Glauber dynamics of the Ising ferromagnet in a field on the square bilayer

Every site of the square bilayer (each site has 4 in-plane bonds and 1 interlayer bond) has a spin + or −. A configuration's weight has a factor 6/5 per in-plane bond with equal spins, 5/2 per interlayer bond with equal spins and 3 per +. At rate 1 each site is redrawn given the rest. Bound the generator's least nonzero decay rate Δ, for all large periodic systems whose sides are multiples of 6 cells.

All bounds and ranges are rounded outwards (lower limits down, upper ones up). The percentage width comes from the printed bounds.

Dobrushin's bound. A one-site difference between two coupled copies heals at rate 1. It spreads to a neighbour no faster than its influence, the total variation by which it changes that neighbour's law. So Δ ≥ 1 − Σ influence. Throughout, outside neighbours are treated as independent, even if shared or adjacent, which only adds cases. A site's law, as one neighbour (the partner) changes, with one row for each value of its odds:
other neighbours | odds +:− without the partner | P(+) if the partner is +, − | influence (decimals rounded up)
in-plane bond:
in-plane +++, interlayer + | 324:25 | 1944/2069, 54/59 | 0.0244
in-plane +++, interlayer − | 1296:625 | 7776/10901, 216/341 | 0.0799
in-plane ++−, interlayer + | 9:1 | 54/59, 15/17 | 33/1003
in-plane ++−, interlayer − | 36:25 | 216/341, 6/11 | 30/341
in-plane +−−, interlayer + | 25:4 | 15/17, 125/149 | 110/2533
in-plane +−−, interlayer − | 1:1 | 6/11, 5/11 | 1/11
in-plane −−−, interlayer + | 625:144 | 125/149, 3125/3989 | 0.0556
in-plane −−−, interlayer − | 25:36 | 5/11, 125/341 | 30/341
interlayer bond:
in-plane ++++ | 3888:625 | 1944/2069, 7776/10901 | 0.2263
in-plane +++− | 108:25 | 54/59, 216/341 | 0.2819
in-plane ++−− | 3:1 | 15/17, 6/11 | 63/187
in-plane +−−− | 25:12 | 125/149, 5/11 | 630/1639
in-plane −−−− | 625:432 | 3125/3989, 125/341 | 0.4169
With the largest influences rounded up, 1 − (4·1/11 + 1·0.4169) gives Δ ≥ 0.219.

Pairs. Minus the generator is a sum H of projectors hₓ = 1 − (conditional average over site x), which commute unless adjacent, so H² ≥ H + Σ{h,h′} over bonds. Also {h,h′} ≥ −c(h + h′), with c the two sites' maximal correlation given the rest. The largest distinct values:
bond | their odds without each other | joint weights | c²
in-plane | 1:1, 1:1 | [[6,5], [5,6]] | 11²/(11·11·11·11) = 1/121
interlayer | 625:432, 625:432 | [[390625,108000], [108000,186624]] | 0.1738
So the largest c on each bond equals the largest influence, and this gains nothing on Dobrushin.

The coefficient of h may depend on the other sites, which h leaves alone. An exact check shows {h,h′} + ah + a′h′ ≥ 0 with these a, listed by the site's odds without its partner, for partner +, −:
in-plane bond: 324:25 → 0.05, 0; 1296:625 → 0.13, 0.01; 625:144 → 0.07, 0.01; 9:1 → 0.04, 0.01; 36:25 → 0.16, 0.01; 25:4 → 0.06, 0.01; 25:36 → 0.21, 0.02; 1:1 → 0.19, 0.02
interlayer bond: 3888:625 → 0.38, 0.06; 108:25 → 0.44, 0.08; 625:432 → 0.53, 0.48; 3:1 → 0.45, 0.17; 25:12 → 0.47, 0.31
Over its bonds, a site's a add up, for example, to 0 + 3·0.04 + 0.44 = 0.56 amid in-plane +++−, interlayer +; 2·0.01 + 2·0.06 + 0.45 = 0.59 amid in-plane ++−−, interlayer +; 4·0.13 + 0.06 = 0.58 amid in-plane ++++, interlayer −; 0.01 + 3·0.16 + 0.08 = 0.57 amid in-plane +++−, interlayer −; 2·0.01 + 2·0.19 + 0.17 = 0.57 amid in-plane ++−−, interlayer −; 0.07 + 3·0.01 + 0.47 = 0.57 amid in-plane +−−−, interlayer +; 0.21 + 3·0.02 + 0.31 = 0.58 amid in-plane +−−−, interlayer −. The largest possible sum is 0.59, so Δ ≥ 0.41.

Clusters. A semidefinite program shares the products in H² among the bonds and the connected sets of k sites, so that each set's Σb{h,h′} + Σah is ≥ 0 for every boundary. Then Δ ≥ 1 − Σa, summed over the sets that contain a site.
k | shapes | boundary cases | Δ ≥ (each a constant) | Δ ≥ (each a depends on the neighbours) | unknowns in the latter | seconds
2 | 2 | 51 | 0.219 | 0.451 | 26 | 0.04
3 | 2 | 427 | 0.278 | 0.558 | 107 | 0.7
4 | 7 | 4042 | 0.340 | 0.582 | 299 | 64
Without the positive products of non-neighbours, k = 4 gives 0.504.

Upper bound. Δ ≤ ⟨H²⟩/⟨H⟩ for any test function. Take Σεₓuₓ, with u = 1, −1 on +, − and ε of one sign. With dₓ = hₓuₓ, the ratio is 1 + 2Σ_bonds Re(ε*ε′)⟨dd′⟩/Σ_sites |ε|²⟨d²⟩. Each average lies between its extremes over all boundary conditions of a surrounding patch:
patch | ⟨d²⟩ | ⟨dd′⟩ in-plane | ⟨dd′⟩ interlayer | Δ ≤
10 sites (0.02 s) | 0.303 to 0.489 | −0.0288 to −0.0093 | −0.119 to −0.076 | 0.769
14 sites (0.06 s) | 0.311 to 0.376 | −0.0197 to −0.0097 | −0.103 to −0.077 | 0.693
20 sites (1 s) | 0.312 to 0.349 | −0.0128 to −0.0101 | −0.0881 to −0.0779 | 0.662
Per cell, the last is 1 + (−8·0.0101 − 2·0.0779)/(2·0.349). So 0.582 ≤ Δ ≤ 0.662, a width of 12% of the upper bound.